Delsarte–Yudin bounds for 38 particles on the sphere S³ with the double-Gaussian potential exp(−1.5r²) − 0.25 exp(−0.375r²)

N = 38 classical particles lie on the unit sphere in ℝ⁴, and r is the chord between two. The energy E sums exp(−1.5r²) − 0.25 exp(−0.375r²) over all 703 pairs, and E₀ is its minimum. Particles may coincide.

Bounds are rounded outwards (lower ones down, upper ones up). Gaps and the slack on the trial come from the printed bounds.

Write exp(−1.5r²) − 0.25 exp(−0.375r²) as f(t), with t = x·y = 1 − r²/2. The zonal polynomials of S³ are P₁ = t, P₂ = (4t² − 1)/3, P₃ = 2t³ − t, P₄ = (16t⁴ − 12t² + 1)/5, P₅ = (16t⁵ − 16t³ + 3t)/3, … By the addition theorem, each structure factor S_k = 1 + (1/19) Σ_pairs P_k(t) is a sum of squares. For h = Σ c_k P_k,
E = 722 c₀ − 19 h(1) + Σ_pairs (f − h) + 19 Σ_(k≥1) c_k S_k,
so E₀ ≥ 722 c₀ − 19 h(1) if h ≤ f and c₁, c₂, … ≥ 0. Numerically f = 0.00463 + 0.205 P₁ + 0.261 P₂ + 0.169 P₃ + 0.0752 P₄ + 0.0259 P₅ + 0.00727 P₆ + 0.00173 P₇ + 0.000356 P₈ + … No coefficient with 1 ≤ k ≤ 20 is below −10⁻⁵.

Linear programs find h, and interval arithmetic proves h ≤ f. The dual optimum (uncertified) gives a particle w partners at each contact point t, and its first negative S_k shows the least degree worth trying next.
degree | t (w) with w ≥ 0.01 | f(t) | lower bound | next S_k ≤ −0.002 (k ≤ 20) | seconds
1 | −0.027 (37) | −0.07 | −49.1 | S₂ = −11 | 0.03
2 | −1 (7.2), 0.208 (29.8) | −0.053, −0.045 | −32.8 | S₃ = −12 | 0.04
3 | −0.524 (17.8), 0.433 (19.2) | −0.069, 0.019 | −16.41 | S₄ = −5.5 | 0.04
4 | −1 (2.5), −0.32 (19.7), 0.52 (14.9) | −0.053, −0.074, 0.063 | −12.32 | S₅ = −5.1 | 0.04
5 | −0.738 (8.1), −0.097 (17.4), 0.585 (11.4) | −0.062, −0.073, 0.105 | −10.979 | S₆ = −1.8 | 0.04
7 | −1 (0.89), −0.624 (9.8), −0.018 (15.8), 0.601 (10.5) | −0.053, −0.066, −0.069, 0.117 | −10.8467 | S₉ = −0.52 | 0.06
9 | −0.983 (1), −0.617 (9.8), −0.016 (15.8), 0.602 (10.4) | −0.054, −0.067, −0.069, 0.118 | −10.8455 | S₁₀ = −1.4 | 0.06
12 | −0.986 (0.9), −0.649 (8.5), −0.234 (5.1), 0.035 (12.3), 0.605 (10.2) | −0.054, −0.065, −0.074, −0.066, 0.12 | −10.8383 | S₁₈ = −0.51 | 0.09
20 | −1 (0.5), −0.958 (0.44), −0.647 (8.5), −0.225 (5.2), 0.037 (12.1), 0.605 (10.2) | −0.053, −0.055, −0.066, −0.074, −0.066, 0.12 | −10.8382 | – | 0.09

The best of 300 descents has, numerically, 19 kinds of site, with t from −1 to 0.700. Its S_k start 0, 1.2×10⁻⁵, 7×10⁻⁷, 0.0017, 0.00011, 0.061, 2.4, 2.6. Its verified energy gives −10.8382 ≤ E₀ ≤ −10.8027. Random positions average 3.25, so the correlation energy (the amount that the upper bound saves) is 14.05. Relative to the correlation energy, the gap is 273% at degree 1, 157% at 2, 40% at 3, 11% at 4, 1.3% at 5, 0.31% at 7, 0.30% at 9, 0.25% at 12 and 0.25% at 20.

A short certificate is exactly
h = 0.004083 + 0.20343 P₁ + 0.2575 P₂ + 0.16417 P₃ + 0.07024 P₄ + 0.02138 P₅ + 0.004 P₆ + 0.00037 P₉ + 0.00041 P₁₀ + 0.00019 P₁₁,
with h ≤ f proved on 17 subintervals. It has h(1) = 0.725773 against f(1) = 0.75, so E₀ ≥ −10.8418. Its slack on the trial is 0.0391. From unrounded values, the S_k supply 45.3% of that, including S₄ (5.8%), S₆ (11.9%), S₉ (12.9%), S₁₀ (10.9%) and S₁₁ (3.5%). The table shares out the rest, assigning the trial's pairs to the nearest local minimum of f − h.
t | P₁, P₂, P₃, P₄, P₅, P₆, P₉, P₁₀, P₁₁ | f | h | pairs | share of slack
−0.988 | −0.988, 0.968, −0.941, 0.906, −0.865, 0.818, −0.647, 0.583, −0.517 | −0.053717 | −0.053718 | 31 | 2.5%
−0.651 | −0.651, 0.232, 0.099, −0.242, 0.197, −0.047, −0.095, −0.007, 0.087 | −0.065411 | −0.065415 | 124 | 3.0%
−0.245 | −0.245, −0.253, 0.216, 0.067, −0.171, 0.024, −0.064, 0.086, 0.015 | −0.074396 | −0.074403 | 156 | 3.3%
0.042 | 0.042, −0.331, −0.042, 0.196, 0.042, −0.137, 0.041, −0.081, −0.04 | −0.065398 | −0.065404 | 186 | 5.8%
0.605 | 0.605, 0.155, −0.162, −0.25, −0.144, 0.029, 0.027, −0.074, −0.104 | 0.119846 | 0.119841 | 206 | 40.1%

The same h gives E₀ ≥ 0.0020415N² − 0.3628865N for every N.
N | lower | upper
36 | −10.4182 | −10.3748
37 | −10.6320 | −10.5960
38 | −10.8418 | −10.8027
39 | −11.0475 | −11.0003
40 | −11.2491 | −11.2022